An image state above a dielectric film in a pressing field

A film of thickness d = 50 and permittivity 11/9 lies on a metal, so v = 0.025/z + 0.2475Σ (−0.1)ⁿ⁻¹/(z + 50n) over n ≥ 1. In atomic units H = −½ d²/dz² + V on the continuum z > 0, with a hard wall at 0 and V = −v + 0.0002z. Enclose E, the lowest level.

Bounds are rounded outwards (lower ones down, upper ones up), and coefficients so as to raise the parabola. Gaps and percentages come from the printed numbers.

Near 0, v ≈ 0.025/z + 0.004718, and far out v ≈ 0.25/z − (225/22)/z². Since V ≥ −0.25/z, the Coulomb level with no nodes, n = 1, gives E ≥ −0.25²/(2·1²) = −1/32. V is concave in z², so it lies below the parabola −0.003944 + 0.00000841z² that touches at z = 19. Its frequency is ω = √0.00001682, so E ≤ −0.003944 + 1.5ω ≤ 0.002208.

The positive function ψ = z (z + 64)^(15.36) exp(−0.267z) has
  Hψ/ψ = V − 0.0356445 + 0.027/z + 4.34112/(z + 64) − 110.2848/(z + 64)².
Interval arithmetic shows that this exceeds 0.00114 everywhere, so by Barta's theorem E does too.
Some values, each from the unrounded v:
z | z·v | V | parabola | Hψ/ψ
0.5 | 0.0273 | −0.0546 | −0.00394 | 0.00458
2 | 0.0341 | −0.0166 | −0.00391 | 0.00168
4 | 0.0424 | −0.00981 | −0.00381 | 0.00128
9 | 0.0608 | −0.00496 | −0.00326 | 0.00117
10 | 0.0641 | −0.00441 | −0.00310 | 0.00117
20 | 0.0919 | −5.93e-4 | −5.80e-4 | 0.00116
30 | 0.112 | 0.00225 | 0.00363 | 0.00121
40 | 0.128 | 0.00479 | 0.00951 | 0.00137
90 | 0.173 | 0.0161 | 0.0642 | 0.00427

Temple's E ≥ ⟨H⟩ − variance/(ρ − ⟨H⟩) needs a floor ρ under all but one level. Counting nodes in a staircase below V gives ρ = 0.007. The trial φ = z (1 + 0.085z)exp(−0.11z) has Hφ = z (0.010525 − 0.00051425z)exp(−0.11z) + (V + 0.025/z)φ, so ⟨H⟩ ≈ 0.002806 − 0.005317 + 0.003777 = 0.001266, the first term being kinetic, with variance 7.51e-7. Subtracting 7.51e-7/0.00573 gives E ≥ 0.00113.

Lehmann's and Ritz's bounds from z (1 + (α − 0.025)z)exp(−αz), with a geometric sequence of α chosen afresh in each row. The moments (uncertified) are Ritz's, and the variance is that of the mixture with the highest Temple bound. Gaps are relative to the last ⟨v⟩.
functions | first α | ratio | ⟨z⟩ | ⟨v⟩ | variance | lower | upper | gap/⟨v⟩ | seconds, given the α
1 | 0.11 | – | 18.9 | 0.00532 | 7.5e-7 | 0.00113 | 0.00127 | 0.026 | 0.01
2 | 0.12 | 1.5 | 18.1 | 0.00540 | 2.9e-7 | 0.001178 | 0.001220 | 0.0077 | 0.02
3 | 0.15 | 1.2 | 17.5 | 0.00544 | 2.0e-8 | 0.0011842 | 0.0011876 | 6.3e-4 | 0.02
5 | 0.09 | 1.2 | 17.5 | 0.00544 | 4.5e-9 | 0.00118568 | 0.00118584 | 2.9e-5 | 0.03
8 | 0.08 | 1.2 | 17.5 | 0.00544 | 2.9e-11 | 0.0011857930 | 0.0011857964 | 6.3e-7 | 0.04

So 0.0011857930 ≤ E ≤ 0.0011857964. Half of the variance comes from z < 38 with one function, and from z < 47 with 8. Relative to ⟨v⟩, the earlier lower bounds fall short of the best upper one by 596% (Coulomb) and 0.84% (Barta).

Varying the pressing field:
the pressing field | parabola | lower | upper
0.00007 | −0.000566 | −0.0013261 | −0.0013260
0.00014 | 0.001006 | 0.0000947 | 0.0000948
0.0002 | 0.002208 | 0.0011857 | 0.0011858
0.00028 | 0.003682 | 0.0025235 | 0.0025237
0.00056 | 0.008119 | 0.0065885 | 0.0065887